Two-dimensional H in a harmonic wire, odd in x and z: a lower bound from the local energy, built term by term

An electron moves in the xz plane at distance r from a charge 1 fixed at the origin, and at distance ρ from the z axis. A harmonic trap centred on the origin has frequency 0 along z and 0.05 across. E is the lowest level that is odd in x and z. In atomic units
  H = −∇²/2 + V, with V = ρ²/800 − 1/r.
A large variational calculation gives E ≈ −0.052029 (computed), and the continuum for this symmetry starts at 0.075. The task is to prove a lower bound without a basis set.

The configurations are 0 ≤ ρ ≤ r. The lowest state is unique and has no nodes beyond those that its symmetry forces, so it is χ times a function of r and ρ², where χ = xz. As ∇²χ = 0, ∇²(χf) = χΔf, where Δf = ∇²f + 2∇χ·∇f/χ. Then, off the axis,
  |∇r|² = 1, |∇ρ|² = 1, ∇r·∇ρ = ρ/r, Δr = 5/r, Δρ = 2/ρ.

The local energy of φ = χ exp(−S) is
  W = Hφ/φ = V + ΔS/2 − |∇S|²/2.
For any state ψ of this form, integration by parts gives ⟨ψ|H − W|ψ⟩ = ∫|∇ψ − ψ∇φ/φ|²/2 ≥ 0, so E ≥ inf W (Barta's inequality). Here S must be finite inside the region. It may have cusps, but no kink across a line, which would add a delta function to W. W is concave in the coefficients of S, so optimizing them is a convex problem with one constraint for each configuration, and only a few constraints are active. Adding a multiple of f to S changes W at the rate Δf/2 − ∇S·∇f. It can raise the best bound by at most its coefficient times the sum of these rates, weighted by the active constraints' Lagrange multipliers. Limits are for ε → 0⁺. Where W diverges, the constraint is that its leading coefficient is not negative, and the rates are those of that coefficient. The rates use the printed coefficients. Multipliers and optimized values are only computed. The multipliers add up to 1, apart from those where W diverges, and negligible ones are left out. “Proved” means that W ≥ the bound, with its denominators cleared, was verified rigorously for all configurations by Bernstein subdivision. Proved bounds are rounded down, and the gaps and their percentages come from the bounds and E as printed.

Start with S = αr, for which
  W = (5α − 2)/(2r) − α²/2 + ρ²/800.
With α = 0.4, E ≥ −0.08 is proved, which leaves a gap of 0.028 to the computed E.
At the optimum, the active constraints are:
  (1) r = 5, ρ = 0 (along the axis): W = −α²/2 + α/2 − 1/5, multiplier 0.8
  (2) r = 1/ε, ρ = 0 (far away, along the axis): W → −α²/2, multiplier 0.2
Constraint (1) lies on ρ = 0, where
  W = (5α − 2)/(2r) − α²/2.

Each new term comes from a scan of simple ones, with constants sized from the variational wave function. Every candidate in turn is added, with all the coefficients roughly optimized, and one is picked by how much of the gap it closes, with a penalty for a long Δf. The other candidates shown are sampled afterwards, favouring those that gain, but leaving out any that beat it or nearly tie. Pairs of the candidates shown are tried too, though some may be skipped. A pair is kept only if it looks clearly better than those tried that include the term picked and have no tiny coefficient. The search also tries dropping a term that it added earlier, or changing any constant in it. These tries are reported only when they are adopted.

Round 1. About 40 candidates are tried for a term βf, including these:
  f = r²/(10 + r²), Δf = 40(30 + r²)/(10 + r²)³.
  f = ρ², Δf = 6.
  f = rρ²/(5 + r), Δf = 6r/(5 + r) + 9ρ²/(r(5 + r)) − 11ρ²/(5 + r)² + 2rρ²/(5 + r)³.
  f = ρ⁶/r⁵, Δf = 42ρ⁴/r⁵ − 55ρ⁶/r⁷.
  f = r²ρ²/(10 + r²), Δf = 6r²/(10 + r²) + 20ρ²/(10 + r²) − 28r²ρ²/(10 + r²)² + 8r⁴ρ²/(10 + r²)³.
  f = ln(2 + r), Δf = 5/(r(2 + r)) − 1/(2 + r)².
  f = ρ²/(50 + ρ²), Δf = 6/(50 + ρ²) − 14ρ²/(50 + ρ²)² + 8ρ⁴/(50 + ρ²)³.
With all the coefficients optimized again:
  f | rates at (1), (2) | weighted sum | best β | bound
  r²/(10 + r²) | −0.0070, 0 | −0.0056 | no gain (meaning under about 1% of what is left to gain)
  ρ² | 3, 3 | 3 | 0.0083 | −0.0615
  rρ²/(5 + r) | 1.5, 3 | 1.8 | 0.016 | −0.0547
  ρ⁶/r⁵ | 0, 0 | 0 | no gain
  r²ρ²/(10 + r²) | 2.1, 3 | 2.3 | 0.011 | −0.0562
  ln(2 + r) | 0.0041, 0 | 0.0033 | no gain
  ρ²/(50 + ρ²) | 0.06, 0.06 | 0.06 | 0.47 | −0.0634
Keep rρ²/(5 + r), so that S = αr + βrρ²/(5 + r).
With β = 0.0156 and α = 0.421, E ≥ −0.0548 is proved, which leaves a gap of 0.0028.
At the optimum, the active constraints are:
  (1) r = 4.7, ρ = 0 (along the axis): W = −α²/2 + 25α/47 + 141β/97 − 10/47, multiplier 0.59
  (2) r = 6.3, ρ = 6.3 (perpendicular to the axis): multiplier 0.41
Constraint (2) lies on r = ρ, where
  W = (5α − 2)/(2ρ) + ρ²/800 + 15βρ/(2(5 + ρ)) − 11βρ²/(2(5 + ρ)²) + βρ³/(5 + ρ)³ − (α + 3βρ²/(5 + ρ) − βρ³/(5 + ρ)²)²/2.

Round 2. About 40 candidates are tried for a term γf, including these:
  f = r²/(10 + r²).
  f = ρ²/(10 + r²), Δf = 6/(10 + r²) − 20ρ²/(10 + r²)² + 8r²ρ²/(10 + r²)³.
  f = ln(5 + r), Δf = 5/(r(5 + r)) − 1/(5 + r)².
  f = r/(5 + ρ²), Δf = 5/(r(5 + ρ²)) − 6r/(5 + ρ²)² − 4ρ²/(r(5 + ρ²)²) + 8rρ²/(5 + ρ²)³. It makes ε²W → −γ²/16200 at r = 1/ε + 5, ρ = 5, so γ = 0.
With all the coefficients optimized again:
  f | rates at (1), (2) | weighted sum | best γ | bound
  r²/(10 + r²) | −0.0069, −0.017 | −0.011 | −0.060 | −0.05416
  ρ²/(10 + r²) | 0.093, −0.077 | 0.023 | 0.0096 | −0.05462
  ln(5 + r) | 0.0061, −0.018 | −0.0038 | −0.22 | −0.05393
Keep ln(5 + r), so that S = αr + βrρ²/(5 + r) + γ ln(5 + r).
With γ = −0.22, β = 0.0153 and α = 0.445, E ≥ −0.05403 is proved, which leaves a gap of 0.0020.
At the optimum, the active constraints are:
  (1) r = 5.2, ρ = 0 (along the axis): multiplier 0.63
  (2) r = 6.7, ρ = 6.7 (perpendicular to the axis): multiplier 0.37
  (3) r = ε, ρ = 0 (at the origin, along the axis): εW → 5α/2 + γ/2 − 1, multiplier 0.014

Round 3. About 35 candidates are tried for a term δf, including these:
  f = r²/(50 + r²), Δf = 12/(50 + r²) − 20r²/(50 + r²)² + 8r⁴/(50 + r²)³.
  f = ρ²/(10 + r²).
  f = ρ⁴/r³, Δf = 20ρ²/r³ − 27ρ⁴/r⁵.
  f = r²/(100 + r²), Δf = 12/(100 + r²) − 20r²/(100 + r²)² + 8r⁴/(100 + r²)³.
  f = ρ⁴/r², Δf = 20ρ²/r² − 20ρ⁴/r⁴.
With all the coefficients optimized again:
  f | rates at (1), (2), (3) | weighted sum | best δ | bound
  r²/(50 + r²) | 0.0016, −0.020, 0 | −0.0064 | −0.0050 | −0.05390
  ρ²/(10 + r²) | 0.081, −0.071, 0 | 0.025 | 0.010 | −0.05378
  ρ⁴/r³ | 0, −1.1, 0 | −0.41 | −0.0018 | −0.05342
  r²/(100 + r²) | 0.0046, −0.014, 0 | −0.0023 | no gain
  ρ⁴/r² | 0, −7.6, 0 | −2.8 | −0.00021 | −0.05337
Keep ρ⁴/r², so that S = αr + βrρ²/(5 + r) + γ ln(5 + r) + δρ⁴/r².
With δ = −0.0002, γ = −0.23, β = 0.01564 and α = 0.446, E ≥ −0.0534 is proved, which leaves a gap of 0.0014.
The search went further, but those steps are left out, as each gained little or was not proved.

In all, S = 0.446r + 0.01564rρ²/(5 + r) − 0.23 ln(5 + r) − 0.0002ρ⁴/r²
gives E ≥ −0.0534. The gap is 4.9% of the first one, and 1.1% of the binding energy. Optimized, all the terms give −0.05337, and leaving out one that was added earlier would give:
  without rρ²/(5 + r): −0.080
  without ln(5 + r): −0.05396